Casimir bounds for a Heisenberg magnet on the infinite Lieb lattice

Site i has spin sᵢ and spin vector Sᵢ (ħ = 1), for which its name also stands. Letters name the sites of a cell, subscripts give the cell's coordinates, and H is the sum of h over all translations. Enclose the ground-state energy per cell, e₀, for
  (a) h = a₀₀·b₀₀ + a₀₀·c₀₀ + a₁₀·b₀₀ + a₀₁·c₀₀, with spin 1/2 on site a; 3/2 on sites b and c
  (b) h = a₀₀·b₀₀ + a₀₀·c₀₀ + 2a₁₀·b₀₀ + 2a₀₁·c₀₀, with all spins 1
  (c) h = a₀₀·b₀₀ + a₀₀·c₀₀ + 5a₁₀·b₀₀ + 5a₀₁·c₀₀, with all spins 1/2
  (d) h = a₀₀·b₀₀ + a₀₀·c₀₀ + a₁₀·b₀₀ + a₀₁·c₀₀, with all spins 3/2

Bounds are rounded outwards (lower ones down, upper ones up). Percentages come from the rounded numbers as printed.

(a) Giving each term its own lowest eigenvalue, e₀ ≥ −5. Larger blocks can do better, and the addition of angular momenta solves some of them. Translates of a term count as the same term.

If the spins of two groups of sites add up to p ≥ q, the scalar product of their spin vectors is at least −q(p + 1). Allowing stars (a site with some of its neighbours), write h as the sum of the left sides in
  a₁₁·(c₁₀ + b₀₁ + b₁₁ + c₁₁) ≥ −(1/2)·7 = −7/2
So e₀ ≥ −7/2 = −3.5.

For an upper bound, take the state, repeated under the translations (x, y) with x + y even, with
  c₂₀ + b₁₁ + b₂₁ + c₂₁ (spin 6) and a₂₁ coupled to spin 11/2 down, with scalar product −7/2 and ⟨c₂₀ᶻ⟩ = ⟨b₁₁ᶻ⟩ = ⟨b₂₁ᶻ⟩ = ⟨c₂₁ᶻ⟩ = −77/52, ⟨a₂₁ᶻ⟩ = 11/26
  a₀₀ᶻ = 1/2
In a group of sites at its largest spin p, Sᵢ acts as sᵢ/p times the group's spin, and an inner bond gives sᵢsⱼ. The moments follow from a rule: if spins p and q are coupled to total spin S with Sᶻ = S, the first has the mean z component [S(S+1) + p(p+1) − q(q+1)]/(2S + 2). A bond between separate factors of the state gives ⟨Sᵢᶻ⟩⟨Sⱼᶻ⟩. Two cells give e₀ ≤ [(1/2)·(−77/52) + (1/2)·(−77/52) − 7/8 − 7/8 − 7/8 − 7/8 + (−77/52)·(1/2) + (−77/52)·(1/2)]/2 = −42/13 ≤ −3.2307.

Hence −3.5 ≤ e₀ ≤ −3.2307, a gap of 8.3% of the trial energy's depth below the spectrum's mean (at 0).

(b) Term by term, e₀ ≥ −12.

Allowing stars, write h as the sum of the left sides in
  a₁₁·(c₁₀ + b₀₁) ≥ −1·3 = −3
  a₁₁·(c₁₀ + b₀₁ + b₁₁ + c₁₁) ≥ −1·5 = −5
The shared terms add up: 1 + 1 = 2 for a₀₁·c₀₀, a₁₀·b₀₀. So e₀ ≥ −8.

For an upper bound, take the state, repeated in every cell, with
  c₁₀ + b₀₁ (spin 2) and a₁₁ coupled to spin 1 up, with scalar product −3 and ⟨c₁₀ᶻ⟩ = ⟨b₀₁ᶻ⟩ = 3/4, ⟨a₁₁ᶻ⟩ = −1/2
This gives ⟨h⟩ = (−1/2)·(3/4) + (−1/2)·(3/4) + 2·(−3/2) + 2·(−3/2) = −27/4 = −6.75.

Hence −8 ≤ e₀ ≤ −6.75, a gap of 19% of the trial energy's depth below the spectrum's mean (at 0).

(c) Term by term, e₀ ≥ −9.

Allowing stars, write h as the sum of the left sides in
  4a₁₁·(c₁₀ + b₀₁) ≥ −4·(1/2)·2 = −4
  a₁₁·(c₁₀ + b₀₁ + b₁₁ + c₁₁) ≥ −(1/2)·3 = −3/2
Here 4 + 1 = 5 for a₀₁·c₀₀, a₁₀·b₀₀. So e₀ ≥ −11/2 = −5.5.

For an upper bound, take the state, repeated in every cell, with
  c₁₀ + b₀₁ (spin 1) and a₁₁ coupled to spin 1/2 up, with scalar product −1 and ⟨c₁₀ᶻ⟩ = ⟨b₀₁ᶻ⟩ = 1/3, ⟨a₁₁ᶻ⟩ = −1/6
This gives ⟨h⟩ = (−1/6)·(1/3) + (−1/6)·(1/3) + 5·(−1/2) + 5·(−1/2) = −46/9 ≤ −5.1111.

Hence −5.5 ≤ e₀ ≤ −5.1111, a gap of 7.6% of the trial energy's depth below the spectrum's mean (at 0).

(d) Term by term, e₀ ≥ −15.

Allowing stars, write h as the sum of the left sides in
  a₁₁·(c₁₀ + b₀₁ + b₁₁ + c₁₁) ≥ −(3/2)·7 = −21/2
So e₀ ≥ −21/2 = −10.5.

For an upper bound, take the state, repeated under the translations (x, y) with y even, with
  c₂₁ + b₁₂ + c₂₂ (spin 9/2) and a₂₂ coupled to spin 3 down, with scalar product −33/4 and ⟨c₂₁ᶻ⟩ = ⟨b₁₂ᶻ⟩ = ⟨c₂₂ᶻ⟩ = −11/8, ⟨a₂₂ᶻ⟩ = 9/8
  a₀₁ᶻ = 3/2, b₀₁ᶻ = −3/2
Two cells give e₀ ≤ [(9/8)·(−11/8) − 11/4 − 11/4 + (−11/8)·(3/2) + (3/2)·(−3/2) + (3/2)·(−11/8) + (−3/2)·(3/2) − 11/4]/2 = −1179/128 ≤ −9.2109.

Hence −10.5 ≤ e₀ ≤ −9.2109, a gap of 14% of the trial energy's depth below the spectrum's mean (at 0).